Raising a lower bound one Pauli string at a time: two C–N σ bonds and one N–H σ bond of pyrrolidine with its N–H12 bond stretched to 1.15 Å

Pyrrolidine (C₄H₉N, SMILES C1CCNC1, with its heavy atoms numbered from the left), with its N–H12 bond stretched from 1.02 to 1.15 Å. Bond lengths in Å: C3–N, N–C5 1.45. We keep 6 electrons in 6 localized RHF/6-31G orbitals, and freeze the other 34. Filled in the mean field: 1 = σ(C3–N), 2 = σ(N–C5), 3 = σ(N–H12). Empty: 4 = σ*(N–H12), 5 = σ*(C3–N), 6 = σ*(N–C5).

We keep only the states in which each of the orbital pairs (1, 5), (2, 6) and (3, 4) holds one up and one down electron. Each electron is then a qubit, which is 0 in the first orbital of its pair and 1 in the second. Qubits 1, 2 and 3 are the pairs' up electrons, and 4, 5 and 6 their down electrons. Leaving out states can only raise the energy, so a lower bound for these qubits is not one for the whole active space. In Pauli strings, with rounded coefficients in millihartree and without its constant or any very small terms, H is defined as the average of this sum and its image under the exchange of qubits 1 ↔ 4, 2 ↔ 5 and 3 ↔ 6:
29 X1 − 973 Z1 − 29 X2 − 973 Z2 − 32 X3 − 749 Z3 − 89 X1X2 + 2 Y1Y2 − 89 X1X3 + 2 X1Z3 + 2 Y1Y3 + 169 X1X4 − 32 X1Z4 + 16 Z1Z4 − 120 X1X5 − 2 X1Z5 + 2 Z1X5 + 2 Z1Z5 − 121 X1X6 + 4 X1Z6 + 3 Z1X6 + 2 Z1Z6 + 89 X2X3 − 2 X2Z3 − 2 Y2Y3 + 169 X2X5 + 32 X2Z5 + 16 Z2Z5 + 121 X2X6 − 4 X2Z6 + 3 Z2X6 + 2 Z2Z6 + 177 X3X6 + 24 X3Z6 + 13 Z3Z6

E₀ is the lowest eigenvalue of this H. Its energy is linear in the moments, the expectation values of Pauli strings. As H is real, we can take the state to be real, so that strings with an odd number of Y's have moment zero. We also average the state over the exchange, so that a string and its image have the same moment. Minimizing ⟨H⟩ over all values of the moments that meet a chosen set of necessary conditions is a semidefinite program, and gives a lower bound (the moment or sum-of-squares hierarchy, or bootstrap).

The conditions that we impose are:
- Box bounds: every moment is within ±1.
- The square O†O has ⟨O†O⟩ ≥ 0 for every real combination O of the operators in a chosen basis, so that their moment matrix ⟨A†B⟩ is positive semidefinite. The basis can hold 1 and any string on one or two qubits, times i if it has an odd number of Y's. Products follow from X² = Y² = Z² = 1, XY = iZ, YZ = iX and ZX = iY. A moment enters the program when it first appears in H or in a condition, so a larger basis can bring new unknowns. So we test a candidate on the known part of its matrix, leaving out the operators whose products with it are new moments.

This H is small enough to diagonalize, so we do that first. To make a trial state, we take the main kets of the exact lowest state, and optimize and round their amplitudes. This trial state, which we don't normalize, gives an upper bound. Its kets give the qubits in order, with Z = 1 on 0 and Z = −1 on 1.
ψ = 500|000000⟩ − 56|001001⟩ − 41|100100⟩ − 41|010010⟩ + 13|001100⟩ − 13|001010⟩ + 13|100001⟩ − 13|010001⟩ + 12|010100⟩ + 12|100010⟩ + 6|110000⟩ + 6|101000⟩ − 6|011000⟩ + 6|000110⟩ + 6|000101⟩ − 6|000011⟩ + 5|101101⟩ + 5|011011⟩ + 4|110110⟩ + 2|101110⟩ − 2|011110⟩ + 2|110101⟩ − 2|011101⟩ − 2|110011⟩ − 2|101011⟩
Its energy is U ≈ −2704.424, and its correlation energy, counted from its first ket, is 60. By the gap we mean U minus the lower bound, and by a gain or loss a rise or fall of the lower bound. We also use E₀ to judge our progress and decide when to stop.

We start with these operators in the basis:
Basis: 1, Z1, Z2, X3, Z3, Z4, Z5, X6, Z6, X1X2, X1X3, X1X4, X1Z4, Z1X4, X1X5, X1X6, X2X3, X2X4, X2X5, X2Z5, Z2X5, X2X6, X3X4, X3X5, X3X6, X4X5, X4X6, X5X6
The bound is then −2730.08.

At each step we look for single operators or small groups that would rule out the current minimizer, and shortlist them, mainly by cheap estimates that use ψ. We try each candidate by solving again, and keep the one that raises the bound most per operator. Those that we show or work through are picked afterwards: the winner, and a sample that favours large gains and violations. Choices are made before rounding, and ties or very near ties are broken arbitrarily. Gains, losses and computed bounds follow from the rounded gaps, so a very small gain or loss shows as zero. Moments, matrix entries, weights and other diagnostics are each rounded from unrounded values, so they can disagree in the last digits, or show as zero when small. Numbers are computed in floating point unless they are called proved. Proved bounds are rounded outwards, and the windows between them come from the printed numbers, as do percentages. By the minimizer we mean the optimal moments, taken near their analytic centre if they aren't unique.

The dual solution is a certificate: it writes ⟨H⟩ as the bound plus nonnegative terms, such as weighted squares. A term's slack is its value in ψ, so the slacks add up to the gap and show where the bound, or ψ, falls short. In a tight certificate, an operator's square can therefore have a large weight only if the operator nearly annihilates ψ. A certificate's split into squares isn't unique, so squares that we quote in different places can come from different splits. In tables, O combines the new operators, and perhaps some already in the basis, so that its square has a negative average at the minimizer.

Step 1. The gap is 25.66. We try 29 candidates, and show 8.
Terms with most slack, taking at most one from each block: 4.0(1 + ⟨X1Z6⟩) has 4.0; 4.0(1 − ⟨X2Z6⟩) has 4.0.
The off-diagonal moments that lower the minimizer's energy most, relative to ψ, are ⟨X1Z6⟩ = −1 (0.00 in ψ; coefficient 4 in ⟨H⟩, counting every term with this moment), ⟨X2Z6⟩ = 1 (0.00 in ψ; coefficient −4 in ⟨H⟩) and ⟨X3Z6⟩ = −0.13 (0.00 in ψ; coefficient 24 in ⟨H⟩).
add | O | ⟨O†O⟩ | in ψ | gain
X1 | X1 + Z3 − Z5 | −2.8 | 1.1 | 10.21
iY3 | iY3 − 0.6 X1X3 − 0.6 X3X4 + 0.6 X3X5 | −1.7 | 1.9 | 13.51
iY6 | iY6 − 0.6 X1X6 + 0.6 X2X6 − 0.6 X4X6 | −1.7 | 1.9 | 13.51
X1Z3 | X1X2 − X1Z3 + X1Z4 | −2.8 | 1.1 | 9.73
X2Z4, Z4Z6 | X2Z4 − Z4Z6 + 1 | −2.8 | 1.1 | 12.23
X3Z6 | X3Z6 + 0.6 X1X3 + 0.6 X3X4 − 0.6 X3X5 | −1.7 | 1.9 | 12.82
Z3X6 | Z3X6 + 0.6 X1X6 − 0.6 X2X6 + 0.6 X4X6 | −1.7 | 1.9 | 12.82
X4Z6 | Z1X4 + X4X5 − X4Z6 | −2.8 | 1.1 | 9.73
We keep iY3. To see why iY3 and X3 go together, note that iY3|000000⟩ = −X3|000000⟩. So this ket of ψ is annihilated by iY3 + X3. Its square averages to 0.056 in ψ, against 1.0 for iY3 alone. The new certificate has iY3 in the square of X3 − 0.98 Z3 + 0.98 iY3 − 0.1 X3X4 + …, with weight 20, and its cross terms with iY3 supply all of the coefficient 4 of ⟨X1Z6⟩ in ⟨H⟩.

Step 2. The gap is 12.15. We try 30 candidates, and show 9.
Terms with most slack: 2.0(1 + ⟨Y1Y2⟩) has 1.9; 2.0(1 + ⟨Y1Y3⟩) has 1.9.
Off the diagonal, the energy is lowered most by ⟨X1⟩ = −0.08 (0.00 in ψ; coefficient 29 in ⟨H⟩), ⟨X2⟩ = 0.08 (0.00 in ψ; coefficient −29 in ⟨H⟩) and ⟨X1Z5⟩ = 0.98 (0.00 in ψ; coefficient −2 in ⟨H⟩).
The minimizer has ⟨Y1Y2⟩ = −1 (−0.03 in ψ; coefficient 2 in ⟨H⟩), ⟨Z1⟩ = 0.98, ⟨Z2⟩ = 0.98 and ⟨X1X2⟩ = 0.02. For O = Z2 − iY1X2 − 0.6 X1X2 − 0.6,
⟨O†O⟩ = 2.72 + 2⟨Y1Y2⟩ − 1.2⟨Z2⟩ − 1.2⟨Z1⟩ + 0.72⟨X1X2⟩ = 2.72 − 2.00 − 1.18 − 1.18 + 0.01 = −1.63, against 0.30 in ψ.
Adding iY1X2 would bring in 4 new moments, and constrain ⟨Y1Y2⟩, whose box-bound term has slack 1.9. It gains 5.02.
Other candidates:
add | O | ⟨O†O⟩ | in ψ | gain
iY4, iY5 | iY4 + iY5 + Z1X4 + Z2X5 | −3.9 | 0.02 | 6.75
iX1Y2 | Z1 − iX1Y2 − 0.6 X1X2 − 0.6 | −1.6 | 0.30 | 5.02
Z1Z2 | Z1Z2 − 0.6 Z2 − 0.6 X1X2 + 0.6 X4X5 | −1.6 | 0.86 | 5.58
iX1Y3 | Z1 − iX1Y3 − 0.6 X1X3 − 0.6 | −1.6 | 0.31 | 2.43
Z4Z5 | Z4Z5 − 0.6 Z5 + 0.6 X1X2 − 0.6 X4X5 | −1.6 | 0.86 | 5.58
iX4Y6 | Z4 − 0.7 Z1 − 0.7 iX4Y6 | −0.80 | 0.54 | 2.43
iX5Y6 | Z5 − 0.7 Z2 + 0.7 iX5Y6 | −0.80 | 0.54 | 2.43
iY5X6 | Z6 + iY5X6 + 0.6 X5X6 − 0.6 | −1.6 | 0.31 | 2.65
We keep Z1Z2. Note that Z1Z2|000000⟩ = Z1|000000⟩. So this ket of ψ is annihilated by Z1Z2 − Z1. Its square averages to 0.033 in ψ, against 1.0 for Z1Z2 alone. The new certificate has Z1Z2 in the square of Z1Z2 − 0.6 Z1 − 0.6 Z2 − 0.1 X1X2 + …, with weight 10, and its cross terms with Z1Z2 supply all of the coefficient 2 of ⟨Y1Y2⟩ in ⟨H⟩.

Step 3. The gap is 6.57. We try 30 candidates, and show 8.
Terms with most slack: 2.0(1 + ⟨Y1Y3⟩) has 1.9; 2.0(1 − ⟨Y2Y3⟩) has 1.9.
(a) The minimizer has ⟨Y1Y3⟩ = −1 (−0.04 in ψ; coefficient 2 in ⟨H⟩), ⟨Z3⟩ = 0.97, ⟨Z1Z4⟩ = 0.99 and ⟨X1X3Z4⟩ = 0.03. For O = iY1 + iY3 + 0.6 X3 + 0.6 X1Z4,
⟨O†O⟩ = 2.72 + 2⟨Y1Y3⟩ − 1.2⟨Z1Z4⟩ − 1.2⟨Z3⟩ + 0.72⟨X1X3Z4⟩ = 2.72 − 2.00 − 1.19 − 1.16 + 0.02 = −1.61, against 0.31 in ψ.
Adding iY1 would constrain ⟨Y1Y3⟩, whose box-bound term has slack 1.9. It gains 2.93.
(b) For O = Z1 − 0.7 Z4 − 0.7 iX1Y3,
⟨O†O⟩ = 1.98 − 1.4⟨Z1Z4⟩ + 1.4⟨Y1Y3⟩ = 1.98 − 1.39 − 1.40 = −0.81, against 0.54 in ψ.
Adding iX1Y3 would bring in the new moments ⟨Y1Y3X4⟩ and ⟨Y1Z2Y3⟩, and constrain ⟨Y1Y3⟩, whose box-bound term has slack 1.9. It gains 2.26.
Gains from other candidates: iY2 → 2.93; iY1X2, iX2Y3 and iY2X3 → 4.75; iY2X3 → 2.37; Y2Y6 and Y3Y6 → 1.95; iY4X6 → 2.35; iY5X6 → 2.35.
We keep iY1. The new certificate has iY1 in the square of Z4 − 0.18 X1X4 + 0.14 iY1 + 0.06 iY3 − 0.96 + …, with weight 121, and its cross terms with iY1 supply all of the coefficient 2 of ⟨Y1Y3⟩ in ⟨H⟩.

Step 4. The gap is 3.64. We try 30 candidates, and show 10.
Terms with most slack: 2.0(1 − ⟨Y2Y3⟩) has 1.9; the square of Z2 − 0.17 X2X5 − 0.11 Z1Z2 − 0.95 + … with weight 229 has 0.5.
Off the diagonal, the energy is lowered most by ⟨Y2Y3⟩ = 1 (0.04 in ψ; coefficient −2 in ⟨H⟩), ⟨X2⟩ = 0.06 (0.00 in ψ; coefficient −29 in ⟨H⟩), ⟨X2X5⟩ = −0.1639 (−0.1606 in ψ; coefficient 169 in ⟨H⟩) and ⟨X1X4⟩ = −0.1633 (−0.1606 in ψ; coefficient 169 in ⟨H⟩).
The minimizer has ⟨Y2Y3⟩ = 1 (0.04 in ψ; coefficient −2 in ⟨H⟩), ⟨Z3⟩ = 0.97, ⟨Z2Z5⟩ = 0.99 and ⟨X2X3Z5⟩ = −0.01. For O = Z5 + iX5Y6 − 0.6 Z2 + 0.6 X5X6,
⟨O†O⟩ = 2.72 − 2⟨Y2Y3⟩ − 1.2⟨Z2Z5⟩ − 1.2⟨Z3⟩ − 0.72⟨X2X3Z5⟩ = 2.72 − 2.00 − 1.19 − 1.16 + 0.01 = −1.62, against 0.31 in ψ.
Adding iX5Y6 would bring in the new moments ⟨Y1X5Y6⟩, ⟨X2Y3Y6⟩ and ⟨Y2Y3X5⟩, and constrain ⟨Y2Y3⟩, whose box-bound term has slack 1.93. It gains 2.18.
Other candidates:
add | O | ⟨O†O⟩ | in ψ | gain
iY2 | iY2 − 0.7 iY3 + 0.7 X2Z5 | −0.81 | 0.54 | 2.70
X1Z5, iY2X6, iY3X6 | iY2X6 + 0.7 X2X6 − 0.7 iY3X6 + 0.2 X1Z5 | −0.86 | 0.59 | 2.50
iY2X3 | Z3 + iY2X3 + 0.6 X2X3 − 0.6 | −1.6 | 0.31 | 2.17
Y2Y3 | Z2 + Y2Y3 − 1.4 | −1.6 | 1.1 | 1.96
iY2X6, iY3X6 | iY2X6 + 0.7 X2X6 − 0.7 iY3X6 | −0.79 | 0.55 | 2.38
Y2Y6, Y3Y6 | Y3Y6 − 0.7 Y2Y6 + 0.7 X3X6 | −0.80 | 0.54 | 1.97
iY5X6 | Z6 + iY5X6 + 0.6 X5X6 − 0.6 | −1.6 | 0.31 | 2.17
Y5Y6 | Z5 + Y5Y6 − 1.4 | −1.6 | 1.1 | 1.96
iY5Z6 | X6 − iY5Z6 + 0.2 X3 | −0.048 | 1.9 | 0.09
We keep iY2. The new certificate has iY2 in the square of Z5 − 0.37 Z2 − 0.13 iY2 − 0.53 + …, with weight 204.

If a square averages to −v at the minimizer, forcing it up to zero should raise the bound by about kv²/2, where k is its stiffness. A new operator often gains more than that, since it allows other squares too. One extra solve gives the stiffness of every square: 1/k = gᵀ(∇²Φ)⁻¹g, where g is the gradient of that average with respect to the independent moments, and Φ = −μ Σ log det is the interior-point solver's barrier, summed over the blocks and scalar inequalities, at the central path's point with μ = gap/200. These estimates can be a poor guide, so we leave them out at steps where box bounds account for much of the gap, and out of a step's table, or its set of worked examples, if that has an estimate far above the gap.

Step 5. The gap is 0.941. We try 29 candidates, and show 10.
Terms with most slack: the square of Z4 + Z5 + 0.65 Z6 − 2.75 + … with weight 96 has 0.29.
(a) The minimizer has ⟨X1X3X5X6⟩ = 0.60 (−0.01 in ψ; coefficient 0 in ⟨H⟩), ⟨Z3⟩ = 0.97 and ⟨X1X2X4X5⟩ = 0.08. For O = X3X6 + 0.8 iX3Y6 − 0.4 X1X5 − 0.4 X2X4,
⟨O†O⟩ = 1.96 − 1.6⟨Z3⟩ − 1.6⟨X1X3X5X6⟩ + 0.32⟨X1X2X4X5⟩ = 1.96 − 1.55 − 0.96 + 0.03 = −0.52, against 0.44 in ψ.
Adding iX3Y6 would bring in the new moments ⟨Y3Y6⟩, ⟨Y1X3Y6⟩ and ⟨Y2X3Y6⟩, and give the enlarged matrix the lowest eigenvalue −0.34, whose eigenvector's square has stiffness 1.3, which suggests a gain of 0.075. It gains 0.354.
(b) For O = X3X6 + 0.8 iY3X6 − 0.5 X1X5,
⟨O†O⟩ = 1.89 − 1.6⟨Z3⟩ − ⟨X1X3X5X6⟩ = 1.89 − 1.55 − 0.60 = −0.26, against 0.35 in ψ.
Adding iY3X6 would bring in the new moments ⟨Y3Y6⟩, ⟨Y1Y3X6⟩ and ⟨Y2Y3X6⟩, and give eigenvalue −0.34 and stiffness 1.3, so we expect 0.075. It gains 0.353.
Gains from other candidates: X2 → 0.175; Z1X3 and iZ1Y3 → 0.040; iY1X6 → 0.189; iY2X3 → 0.247; Z2Z3 → 0.046; iX3Y5 → 0.201; Z4Z5 → 0.078; Y5Y6 → 0.040.
We keep iX3Y6. Note that iX3Y6|000000⟩ = −X3X6|000000⟩. So this ket of ψ is annihilated by iX3Y6 + X3X6. Its square averages to 0.056 in ψ, against 1.0 for iX3Y6 alone. The new certificate has iX3Y6 in the square of iX3Y6 + 0.98 X3X6 + 0.22 Z6 − 0.06 X1X3 + …, with weight 206, and its cross terms with iX3Y6 supply 93 of the coefficient 177 of ⟨X3X6⟩ in ⟨H⟩.

Step 6. The gap is 0.587. We try 27 candidates, and show 8.
Terms with most slack: the square of Z4 + Z5 + 0.2 iX3Y6 − 2.02 + … with weight 137 has 0.18.
add | lowest eigenvector of the enlarged matrix | eigenvalue −v | eigenvector's square in ψ | k | kv²/2 | gain
X1 | 0.6 X1 − 0.5 Z5 − 0.4 X1Z4 + 0.3 iY1 + … | −0.038 | 0.0067 | 180 | 0.13 | 0.192
X2 | 0.6 X2 + 0.5 Z4 − 0.4 X2Z5 + 0.3 iY2 + … | −0.038 | 0.0067 | 180 | 0.13 | 0.192
X4 | 0.5 Z1X4 − 0.5 X4 + 0.4 Z2 − 0.4 Z1Z2 + … | −0.059 | 0.0069 | 44 | 0.077 | 0.115
X5 | 0.5 Z2X5 − 0.5 X5 − 0.4 Z1 + 0.4 Z1Z2 + … | −0.059 | 0.0069 | 44 | 0.077 | 0.115
iX1Y2 | 0.5 X1X2 + 0.5 iX1Y2 + 0.3 X1Z4 + 0.3 iY1 + … | −0.026 | 0.0040 | 250 | 0.085 | 0.244
iY1X2 | 0.5 X1X2 + 0.5 iY1X2 − 0.3 X2Z5 − 0.3 iY2 + … | −0.026 | 0.0040 | 250 | 0.085 | 0.244
Y1Y2 | 0.5 X1X2 + 0.5 Y1Y2 − 0.3 Z1Z2 + 0.3 + … | −0.033 | 0.0038 | 230 | 0.13 | 0.154
iX1Y5 | 0.6 X1X5 + 0.5 iX1Y5 − 0.4 iY1 − 0.4 X1Z4 + … | −0.021 | 0.0065 | 280 | 0.062 | 0.185
We keep iX1Y2. Note that iX1Y2|000000⟩ = −X1X2|000000⟩. So this ket of ψ is annihilated by iX1Y2 + X1X2. Its square averages to 0.033 in ψ, against 1.0 for iX1Y2 alone. The new certificate has iX1Y2 in the square of X1X2 + 0.97 iX1Y2 − 0.3 Z1Z2 + 0.3 Z1 + …, with weight 126.

Step 7. The gap is 0.343. We try 29 candidates, and show 8.
Terms with most slack: the square of Z1 + 0.91 Z5 + 0.33 iX3Y6 − 2.55 + … with weight 90 has 0.10.
add | eigenvector | −v | in ψ | k | kv²/2 | gain
X2 | 0.7 X2 − 0.6 X2Z5 + 0.3 X1Z4 + 0.2 iY1 + … | −0.018 | 0.010 | 290 | 0.047 | 0.110
X2, X4Z5, Z4X5 | 0.5 X2Z5 − 0.4 Z2X5 + 0.3 Z1X4 − 0.3 X4Z5 + … | −0.065 | 0.012 | 28 | 0.059 | 0.114
X4 | 0.5 Z1X4 − 0.5 X4 + 0.3 Z2 + 0.3 X2Z5 + … | −0.056 | 0.0049 | 47 | 0.074 | 0.085
iY5 | 0.5 X2Z5 − 0.5 Z2X5 + 0.5 iY2 − 0.5 iY5 + … | −0.063 | 0.0057 | 11 | 0.022 | 0.014
Y1Y2, Y2Y4 | 0.6 Y1Y2 − 0.4 Y2Y4 − 0.4 X2Z5 − 0.4 iY2 + … | −0.039 | 0.0063 | 22 | 0.017 | 0.083
Z1Z5 | 0.7 Z1Z5 − 0.5 iY1 − 0.5 X1Z4 − 0.1 + … | −0.023 | 0.0062 | 670 | 0.18 | 0.067
iY2X4 | 0.5 X2X4 + 0.5 iY2X4 + 0.5 X2Z5 + 0.5 iY2 + … | −0.039 | 0.0047 | 190 | 0.14 | 0.085
iY4Z5 | 0.7 Z1Z2 − 0.4 Z1X4 − 0.4 iY4Z5 − 0.3 Z5 + … | −0.016 | 0.010 | 610 | 0.078 | 0.046
We keep X2. Note that X2|000000⟩ = −iY2|000000⟩. So this ket of ψ is annihilated by X2 + iY2. Its square averages to 0.033 in ψ, against 1.0 for X2 alone. The new certificate has X2 in the square of X2 + iY2 + 0.46 Z2 − 0.51 + …, with weight 41.

With 7 operators added, the bound is −2704.657 and the gap is 0.233. We stop here, because little is left to gain in this way.

Putting every allowed operator into the basis would leave a gap of 0.133.

A cheaper search takes the candidate with the highest score per operator at each step, without trying the others. Let −v be the lowest eigenvalue that the candidate's block would have at the minimizer, and s the average in ψ of that eigenvector's square. From the same start, each score picks up to 7 operators, and stops sooner if it finds no candidate that fits. These are its picks, and the gap after each:
By the violation v: X1Z3 → 15.93; X2 → 9.45; iX2Y3 → 7.06; iY1X2 → 2.853; X1 → 1.089; iY4X6 → 0.772; iX2Y5 → 0.723.
By the relative violation v/(v + s): X1 → 15.45; Y1Y4 → 15.24; Y2Y5 → 15.16; iY4X5 → 12.76; iY1X3 → 10.56; iY5X6 → 7.30; iY2X3 → 7.28.
By their product v²/(v + s): X1 → 15.45; X5 → 7.85; iY1X2 → 5.51; iX2Y3 → 1.272; iY3 → 0.418; iY2X5 → 0.367; Z4X6 → 0.342.
The search above left 0.233 after 7 operators.

The sum-of-squares certificate for the conditions that we chose, rounded to rational numbers and verified in exact arithmetic, proves E₀ ≥ −2704.658. These are some of its main squares:
weight | operator | slack
248 | Z4 − 0.18 X1X4 + 0.07 Z3 − 1.09 + … | 0.042
214 | Z1 − 0.17 X1X4 + 0.15 X1X2 − 0.96 + … | 0.036
212 | Z2 − 0.18 X2X5 + 0.09 X2 − 1.01 + … | 0.028
174 | iX3Y6 + 0.97 X3X6 + 0.25 Z6 − 0.07 + … | 0.025
113 | Z5 − 0.17 X2X5 + 0.13 Z3 − 1.11 + … | 0.015
84 | X1X2 + 0.99 iX1Y2 − 0.25 Z1Z2 + 0.22 + … | 0.012

With the trial state, we have proved −2704.658 ≤ E₀ ≤ −2704.423, a window of 0.235, or 0.39% of ψ's correlation energy. Our earlier diagonalization gave E₀ ≈ −2704.557, so the lower bound is off by 0.101 and the upper by 0.134.